The order of the low levels of FB¹²⁺ at R = 0.5 bohr

Two electrons move in the continuum around fixed nuclei: F and B are a distance R apart, where R = 0.5. In atomic units Ĥ = h₁ + h₂ + 1/r₁₂, with h = −∇²/2 − 9/r_F − 5/r_B. Energies omit the nuclear repulsion, 45/0.5 = 90. The point group is C∞v, of whose rotations about the z axis only multiples of 45° are used to sort the states. Levels are numbered 1¹Σ⁺, 2¹Σ⁺, … in each sector. How much of their order can be proved?

Bounds are rounded outwards (lower ones down, upper ones up). Gaps come from the printed numbers.

The states of h below −7.7 are counted by the eigenvalues above 1 of its Birman–Schwinger kernel. Expanding that in 1300 Sturmians, with a bound on the rest, shows that eigenvalue number 15 is at most 0.962, so there are only 14: 6×σ + 3×π + δ. Gaussian orbitals |i⟩ approximate those, and 4×σ + 2×π + δ more allow for correlation. Bounds on their residuals prove h ≥ Σ eᵢ|i⟩⟨i| − 7.7(1 − P), where P projects on all 24. These are the main ones used below, with their radius about the centre of charge, their mean inverse distance from each kind of centre (which shows where they sit) and their e:

orbital | √⟨r²⟩ | ⟨1/r_F⟩ | ⟨1/r_B⟩ | e
1σ | 0.254 | 8.89 | 2.10 | −50.709
2σ | 0.401 | 2.54 | 5.40 | −29.077
1π | 0.519 | 2.48 | 1.90 | −18.610
3σ | 0.694 | 2.44 | 1.31 | −16.188
4σ | 0.64 | 2.15 | 2.34 | −13.148
5σ | 0.94 | 1.32 | 1.78 | −11.526
2π | 0.79 | 1.57 | 1.66 | −11.200
1δ | 0.90 | 1.33 | 1.24 | −9.852
3π | 1.1 | 1.23 | 1.05 | −9.070

Without repulsion a configuration has its bare energy, the sum of its e. A state with an electron outside P is only known to lie above −50.709 − 7.7 = −58.409, a ceiling on every bound from these orbitals. Bazley's projection restores part of the repulsion: by Cauchy–Schwarz, 1/r₁₂ is at least the operator that is (Q r₁₂ Q)⁻¹ on a set Q of configurations and 0 elsewhere, so that replacement lowers every level. Here Q holds all 576 products, and the true Ĥ in the same space gives upper bounds (10 s). Each gap is relative to the level's distance below the one-electron ion at −50.702.

level | leading configuration (uncertified) | its bare energy | lower | upper | gap
1¹Σ⁺ | (1σ)² over 99% | −50.709 − 50.709 = −101.418 | −96.567 | −96.014 | 1.2%
1³Σ⁺ | 1σ 2σ over 99% | −50.709 − 29.077 = −79.786 | −77.730 | −77.690 | 0.15%
2¹Σ⁺ | 1σ 2σ over 99% | −50.709 − 29.077 = −79.786 | −77.341 | −77.198 | 0.54%
1³Π | 1σ 1π over 99% | −50.709 − 18.610 = −69.319 | −67.196 | −67.144 | 0.32%
1¹Π | 1σ 1π 99% | −50.709 − 18.610 = −69.319 | −66.949 | −66.827 | 0.76%
2³Σ⁺ | 1σ 3σ 99% | −50.709 − 16.188 = −66.897 | −65.052 | −65.006 | 0.32%
3¹Σ⁺ | 1σ 3σ 98% | −50.709 − 16.188 = −66.897 | −64.799 | −64.654 | 1.0%
3³Σ⁺ | 1σ 4σ 99% | −50.709 − 13.148 = −63.857 | −62.101 | −61.990 | 0.98%
4¹Σ⁺ | 1σ 4σ 99% | −50.709 − 13.148 = −63.857 | −61.934 | −61.729 | 1.9%
4³Σ⁺ | 1σ 5σ 99% | −50.709 − 11.526 = −62.235 | −61.057 | −61.005 | 0.50%
5¹Σ⁺ | 1σ 5σ 99% | −50.709 − 11.526 = −62.235 | −61.008 | −60.922 | 0.84%
2³Π | 1σ 2π over 99% | −50.709 − 11.200 = −61.909 | −60.496 | −60.399 | 1.0%
2¹Π | 1σ 2π 99% | −50.709 − 11.200 = −61.909 | −60.450 | −60.326 | 1.3%
1³Δ | 1σ 1δ over 99% | −50.709 − 9.852 = −60.561 | −59.307 | −59.242 | 0.76%
1¹Δ | 1σ 1δ over 99% | −50.709 − 9.852 = −60.561 | −59.300 | −59.232 | 0.80%
3³Π | 1σ 3π over 99% | −50.709 − 9.070 = −59.779 | −58.672 | −58.608 | 0.81%
3¹Π | 1σ 3π 99% | −50.709 − 9.070 = −59.779 | −58.611 | −58.513 | 1.3%

The same calculation puts every other level at −58.409 or above, so exactly 5·1 + 4·2 + 4·3 + 4·6 = 49 states lie lower, counting each level's spin and spatial degeneracy. The proved order is 1¹Σ⁺ < 1³Σ⁺ < 2¹Σ⁺ < 1³Π < 1¹Π < 2³Σ⁺ < 3¹Σ⁺ < 3³Σ⁺ < 4¹Σ⁺ < {4³Σ⁺, 5¹Σ⁺} < {2³Π, 2¹Π} < {1³Δ, 1¹Δ} < {3³Π, 3¹Π}, with overlapping enclosures in braces.

Separate Temple–Lehmann bounds with correlated Gaussians narrow 1¹Σ⁺ to [−96.030775, −96.030600], 1³Σ⁺ to [−77.692488, −77.692242] and 1³Π to [−67.15210, −67.15043].

Where one configuration makes up at least half of both a triplet and a singlet of the same symmetry, the best of these enclosures test Hund's rule. The means are those of the pure configuration in each spin:

configuration | levels | ⟨r₁₂⟩ | ⟨1/r₁₂⟩ | singlet − triplet | lower level
1σ 2σ | 1³Σ⁺, 2¹Σ⁺ | 0.538, 0.500 | 2.10, 2.61 | [0.351242, 0.494488] | triplet
1σ 1π | 1³Π, 1¹Π | 0.537, 0.501 | 2.21, 2.60 | [0.20143, 0.32510] | triplet
1σ 3σ | 2³Σ⁺, 3¹Σ⁺ | 0.617, 0.600 | 1.93, 2.33 | [0.207, 0.398] | triplet
1σ 4σ | 3³Σ⁺, 4¹Σ⁺ | 0.660, 0.645 | 1.88, 2.16 | [0.056, 0.372] | triplet
1σ 5σ | 4³Σ⁺, 5¹Σ⁺ | 0.973, 0.971 | 1.22, 1.30 | [−0.003, 0.135] | undecided
1σ 2π | 2³Π, 2¹Π | 0.797, 0.793 | 1.51, 1.59 | [−0.051, 0.170] | undecided
1σ 1δ | 1³Δ, 1¹Δ | 0.875, 0.874 | 1.33, 1.34 | [−0.058, 0.075] | undecided
1σ 3π | 3³Π, 3¹Π | 1.08, 1.08 | 1.16, 1.25 | [−0.003, 0.159] | undecided